Casimir inequalities for a spin-½ Heisenberg strip with one site, two triangles and one square per cell

Each site n ∈ ℤ has a spin Sₙ of length ½ (ħ = 1), and

H = Σₙ [2 Sₙ·Sₙ₊₁ + Sₙ·Sₙ₊₃ + Sₙ·Sₙ₊₄].

Bound the ground-state energy per site, e, in exact rationals by adding angular momenta.

Bounds and percentage ranges are rounded outwards (lower ends down, upper ends up), but a fraction's decimal after ≈ is rounded to the nearest. The gap and percentages come from the printed bounds.

Averaged over n, let x = ⟨Sₙ·Sₙ₊₁⟩, y = ⟨Sₙ·Sₙ₊₃⟩ and z = ⟨Sₙ·Sₙ₊₄⟩, so that e = 2x + y + z. A block here is two groups of spins, with one coupling inside each and one between them. The pairs in a group of total length A add up to [A(A + 1) − Σs(s + 1)]/2, and groups of lengths A ≥ B have a scalar product in [−B(A + 1), AB]. A block's lowest level is a linear inequality on the means, and a linear program combines these.

Single bonds give x ≥ −3/4, y ≥ −3/4 and z ≥ −3/4, so e ≥ −3/2 − 3/4 − 3/4 = −3.

Blocks of three spins:
- S₂·(S₁ + S₃) ≥ −½×(1 + 1), so x ≥ −1/2 (the last optimum had −3/4).
- (S₁ + S₂ + S₅)² ≥ 3/4 (spin ½ or more) puts its three pairs' sum at or above (3/4 − 3×3/4)/2, so x + y + z ≥ −3/4 (was −9/4).
Then e = x + (x + y + z) ≥ −1/2 − 3/4 = −5/4 = −1.25. An optimal point is x = −1/2, y = −1/2, z = 1/4. Such blocks of four, five or six gain nothing in x, y and z alone.

Bring in the uncoupled p = ⟨Sₙ·Sₙ₊₂⟩, which must cancel in the end:
- (S₁ + S₂ + S₃ + S₄ + S₅)² ≥ 3/4 (spin ½ or more) puts its ten pairs' sum at or above (3/4 − 5×3/4)/2, so 4x + 2y + z + 3p ≥ −3/2.
- With S₄ + S₅ of length 0 or 1, (S₄ + S₅)·(S₁ + S₃ + S₆ + S₈) + 3 S₄·S₅ is at least 0 − 9/4 = −9/4 or −3 + 3/4 = −9/4, so 5x + 2y + 2z + 2p ≥ −9/4.
- With S₁ + S₅ of length 0 or 1, −2 S₃·(S₁ + S₅) + S₁·S₅ is at least 0 − 3/4 = −3/4 or −1 + 1/4 = −3/4, so z − 4p ≥ −3/4.
Then e = (1/7)(x + y + z) + (2/7)(4x + 2y + z + 3p) + (1/7)(5x + 2y + 2z + 2p) + (2/7)(z − 4p) ≥ −3/28 − 3/7 − 9/28 − 3/14 = −15/14 ≈ −1.0714. An optimal point is x = −9/28, y = −3/28, z = −9/28, p = 3/28.

All two-group blocks of up to six among nine consecutive spins, with 8 unknowns, give e ≥ −197/186 ≈ −1.0591 from 7 inequalities, a separate certificate that is not printed. The uncoupled p was picked with hindsight, by trying subsets of the means in this program's certificate.

From above, take products of blocks in which two groups at full length are coupled to their least total spin. The projection theorem gives the moments, and a bond between blocks has their product. Periods of 1, 2, 3, 4 and 6 sites were searched.
- Single spins, repeated every two sites: point S₁ up and S₂ down. Then x = −1/4, y = −1/4 and z = 1/4, so e ≤ −1/2 = −0.5.
- Pairs, repeated every two sites: couple S₁ with S₂ to a singlet, so that ⟨S₁·S₂⟩ = −3/4. Then x = (−3/4 + 0)/2 = −3/8, y = 0 and z = 0, so e ≤ −3/4 = −0.75.
- Up to four spins, repeated every four sites: couple S₁ + S₃ (spin 1) with S₂ + S₄ (spin 1) to a singlet, so that, for example, ⟨S₁·S₂⟩ = −1/2. Then x = (−3×1/2 + 0)/4 = −3/8, y = (−1/2 + 3×0)/4 = −1/8 and z = 0, so e ≤ −7/8 = −0.875.

Numerically, weighted clusters of 13 spins certify e ≥ −0.9647 (13 s), and a matrix-product state of bond dimension 32 certifies e ≤ −0.9574 (0.8 s). The gap between the rational bounds −197/186 (from all two-group blocks) and −7/8 is 0.184, about 19% of |e| ≈ 0.9574. By the numerical bounds, the rational lower bound's own error is 51 to 56% of that gap.

The matrix-product state has x = −0.426, y = −0.154, z = 0.049 and p = 0.180 (uncertified). Its excess over −15/14 is the sum of each inequality's slack times its multiplier:

inequality | slack | multiplier | product
x + y + z ≥ −3/4 | 0.219 | 1/7 | 0.031
4x + 2y + z + 3p ≥ −3/2 | 0.077 | 2/7 | 0.022
5x + 2y + 2z + 2p ≥ −9/4 | 0.270 | 1/7 | 0.039
z − 4p ≥ −3/4 | 0.079 | 2/7 | 0.023

These products, from the rounded means, add up to 0.115.

With coupling J on the y and z bonds, e = 2x + Jy + Jz. Keep to coupled pairs. Other blocks then matter too:
- S₅·(S₁ + S₂ + S₈ + S₉) ≥ −½×(2 + 1), so y + z ≥ −3/4.

J | optimal x, y, z | e ≥
0 to 2 | −1/2, −1/4, 0 | −1 − (1/4)J
2 to 8 | 0, −1/2, −1/4 | −(3/4)J